Choosing moments to bound the energy of an eight-site piece of the triangular lattice in the Hubbard model

The sites, with one orbital each, lie on a triangular grid:

 1   2   3   4
   5   6   7   8

The 13 nearest-neighbour bonds are 1–2–3–4, 5–6–7–8, 1–5, 2–5, 2–6, 3–6, 3–7, 4–7 and 4–8. The Hamiltonian is H = −t Σ hᵢⱼ + Σ εᵢnᵢ + U Σ nᵢ↑nᵢ↓, where hᵢⱼ = Σσ (c†ᵢσ cⱼσ + h.c.) hops along a bond. Here t = 1 and U = 12, so energies are in units of t. The site energy εᵢ is 2 on sites 3 and 6, and 0 elsewhere.

E₀ is the lowest energy of this finite lattice model with six electrons. Which of 10 families of constraints raise a lower bound on it most cheaply?

Bounds are rounded outwards (lower ones down, upper ones up), and in the table of candidates, shares between 1.5% and 2% are rounded down. Unless stated otherwise, gaps and percentages come from the printed numbers.

The one-electron levels are −2.88897, −2.06871, 0.12525, 0.72225, 1 (twice), 2.76372 and 3.34646, so six free electrons close a shell below a gap of 0.59700, at a total of −9.66. With the interaction, the best determinant found, which breaks spin symmetry with |n↑ − n↓| up to 0.97, gives E₀ ≤ −3.177, and a Lanczos vector of spin 0 over 3136 determinants gives E₀ ≤ −4.512. Their difference, 1.335, serves as the correlation energy.

A ground state makes the matrix ⟨A†B⟩ positive semidefinite for A, B in any list of operators, and has ⟨A†(Σnᵢ − 6)⟩ = 0, so the least ⟨H⟩ under these conditions is a lower bound. The first list has 1, cᵢσ, nᵢ, nᵢ↑nᵢ↓, cᵢ↑cᵢ↓, the spins Sᵢ and their adjoints. Averaging over spin rotations and the symmetry (1↔8, 2↔7, 3↔6, 4↔5) leaves 116 unknown moments, and the bound is −9.653. No state has the optimal moments found. They make site 1 empty, single and double with probabilities p₀ = 0.000, p₁ = 1.000 and p₂ = 0.000, for which Cauchy–Schwarz limits √(⟨h₁₂⟩² + ⟨h₁₅⟩²) to √(8p₁)(√p₀ + √p₂) = 0.00, yet they have √(0.580² + 1.476²) = 1.59.

At site 4 the equations of motion are
  [c₄↑, H] = −c₃↑ − c₇↑ − c₈↑ + 12n₄↓c₄↑,
  [n₄↓c₄↑, H] = 12n₄↓c₄↑ − (n₄↓c₃↑ − S⁻₄c₃↓ + c†₃↓c₄↑c₄↓) − (n₄↓c₇↑ − S⁻₄c₇↓ + c†₇↓c₄↑c₄↓) − (n₄↓c₈↑ − S⁻₄c₈↓ + c†₈↓c₄↑c₄↓).
They suggest some of these 10 candidates, each taken together with adjoints, spin-rotated images and i ↔ j:
- Hubbard operators: nᵢ↓cᵢ↑ on the 8 sites
- spin-flip hops: c†ᵢ↑cⱼ↓ on the 13 bonds
- triplet pairs: cᵢ↑cⱼ↑ on the 13 bonds
- spin-dressed electrons: Sᶻᵢcⱼ↑ + S⁻ᵢcⱼ↓ on the 13 bonds
- pair-dressed holes: c†ⱼ↓cᵢ↑cᵢ↓ on the 13 bonds
- electron triples: cᵢ↑cᵢ↓cⱼ↑ on the 13 bonds
- assisted hops: Σσ (nᵢ,−σ − ½)c†ᵢσ cⱼσ on the 13 bonds
- distant charge dressings: nᵢcₖ↑ on the 9 pairs i, k two bonds apart
- distant hops: c†ᵢσ cₖσ′ on the 9 pairs i, k two bonds apart
- two-site density matrices: ρ ⪰ 0 on the 13 bonds

Each round tries every candidate left. The table gives the share of the remaining gap that it closes, and in brackets the moments that it adds. Of those that close at least 2% and a third of the round's largest share, the best per added moment is kept. A row ends when its family is kept. We stop after six rounds. Figures for sets whose bounds aren't printed use unrounded values.

candidate | round 1 | round 2 | round 3 | round 4 | round 5 | round 6
Hubbard operators | 78% (44) | 67% (24)
spin-flip hops | 1% (136) | 7% (123) | 4% (123) | 1% (100) | 1% (68) | 0.4% (68)
triplet pairs | 0% (42) | 0.2% (42) | 0% (42) | 0% (42) | 0% (26) | 0% (26)
spin-dressed electrons | 0% (244) | 21% (224) | 60% (284)
pair-dressed holes | 44% (221) | 21% (208) | 9% (286) | 17% (458)
electron triples | 0% (215) | <0.1% (201) | 0% (201) | 1% (185) | 6% (86)
assisted hops | 53% (519) | 26% (499) | 7% (494) | 1% (476) | 2% (412) | 2% (412)
distant charge dressings | 0.3% (136) | 1% (136) | 9% (176) | 4% (347) | 7% (496) | 8% (496)
distant hops | 1% (162) | 3% (162) | 3% (153) | 3% (123) | 1.5% (116) | 1% (116)
two-site density matrices | 40% (20)

round | added | moments | largest block | seconds for the kept set | E₀ ≥ | gap/correlation energy
1 | two-site density matrices | 136 | 8 | 0.09 | −7.575 | 229%
2 | Hubbard operators | 160 | 8 | 0.09 | −5.511 | 75%
3 | spin-dressed electrons | 444 | 21 | 0.3 | −4.911 | 30%
4 | pair-dressed holes | 902 | 34 | 0.9 | −4.843 | 25%
5 | electron triples | 988 | 34 | 0.8 | −4.823 | 23%
6 | distant charge dressings | 1484 | 43 | 2.3 | −4.799 | 21%

The spin-dressed electrons work together with the two-site density matrices: they raise the bound by under 0.001 in round 1, but by 0.643 in round 2. Once the Hubbard operators are in, the gain from assisted hops falls from 0.792 to 0.072. Leaving one family out of the final set multiplies its gap by 1.00 (two-site density matrices), 3.9 (Hubbard operators), 2.4 (spin-dressed electrons), 1.33 (pair-dressed holes), 1.07 (electron triples) and 1.08 (distant charge dressings).

Here are some uncertified moments of the optima found, beside the symmetry-averaged trial state's. Some spin correlations are left out.

moment | round 1 | round 2 | round 6 | trial state
⟨n₁⟩ | 0.840 | 0.884 | 0.920 | 0.920
⟨n₂⟩ | 0.793 | 0.771 | 0.752 | 0.749
⟨n₃⟩ | 0.559 | 0.517 | 0.501 | 0.493
⟨n₄⟩ | 0.808 | 0.828 | 0.827 | 0.839
⟨n₁↑n₁↓⟩ | 0.013 | 0.013 | 0.013 | 0.012
⟨n₂↑n₂↓⟩ | 0.014 | 0.020 | 0.019 | 0.019
⟨n₃↑n₃↓⟩ | 0.001 | 0.005 | 0.008 | 0.010
⟨n₄↑n₄↓⟩ | 0.014 | 0.017 | 0.016 | 0.017
⟨h₁₂⟩ | 0.793 | 0.616 | 0.470 | 0.354
⟨h₁₅⟩ | 0.813 | 0.732 | 0.585 | 0.622
⟨h₂₃⟩ | 0.862 | 0.750 | 0.629 | 0.583
⟨h₂₅⟩ | 0.826 | 0.632 | 0.744 | 0.754
⟨h₂₆⟩ | 0.862 | 0.718 | 0.757 | 0.814
⟨S₁·S₂⟩ | – | – | −0.096 | 0.056
⟨S₁·S₅⟩ | – | – | −0.333 | −0.396
⟨S₂·S₃⟩ | – | – | −0.064 | −0.061
⟨S₂·S₅⟩ | – | – | −0.243 | −0.276

The mean occupations per one-electron orbital, each rounded on its own, are:

level | round 1 | round 2 | round 6 | trial state
−2.88897 | 1.868 | 1.720 | 1.648 | 1.635
−2.06871 | 1.990 | 1.586 | 1.525 | 1.503
0.12525 | 1.189 | 1.246 | 1.279 | 1.335
0.72225 | 0.888 | 0.874 | 0.733 | 0.477
1.00000 | 0.012 | 0.274 | 0.342 | 0.433
2.76372 | 0.039 | 0.019 | 0.085 | 0.114
3.34646 | 0.002 | 0.007 | 0.046 | 0.070

With the multipliers checked in interval arithmetic, the families kept give −4.799 ≤ E₀ ≤ −4.512. For other values of U, here is the bracket with the first list and Hubbard operators, and the share of it that one more family closes.

U | −8 | −2 | 1 | 2 | 4 | 8 | 16
E₀ ≤ | −26.786 | −12.667 | −8.563 | −7.691 | −6.459 | −5.148 | −4.148
E₀ ≥ | −27.699 | −13.115 | −8.721 | −8.122 | −7.280 | −6.239 | −5.274
spin-flip hops | 0.5% | 0% | 0% | 0% | 0% | 0% | 0%
triplet pairs | 0% | 0% | 0% | 0% | 0% | 0% | 0%
spin-dressed electrons | 36% | 42% | 75% | 74% | 71% | 67% | 63%
pair-dressed holes | 37% | 30% | 20% | 14% | 10% | 8% | 6%
electron triples | 0% | 0% | 0% | 0% | 0% | 0% | 0%
assisted hops | 42% | 11% | 3% | 5% | 9% | 11% | 12%
distant charge dressings | 8% | 14% | 16% | 14% | 12% | 11% | 10%
distant hops | 0% | 0% | 0% | 0% | 0% | 0% | 0%
two-site density matrices | 39% | 12% | 0.3% | 7% | 13% | 13% | 11%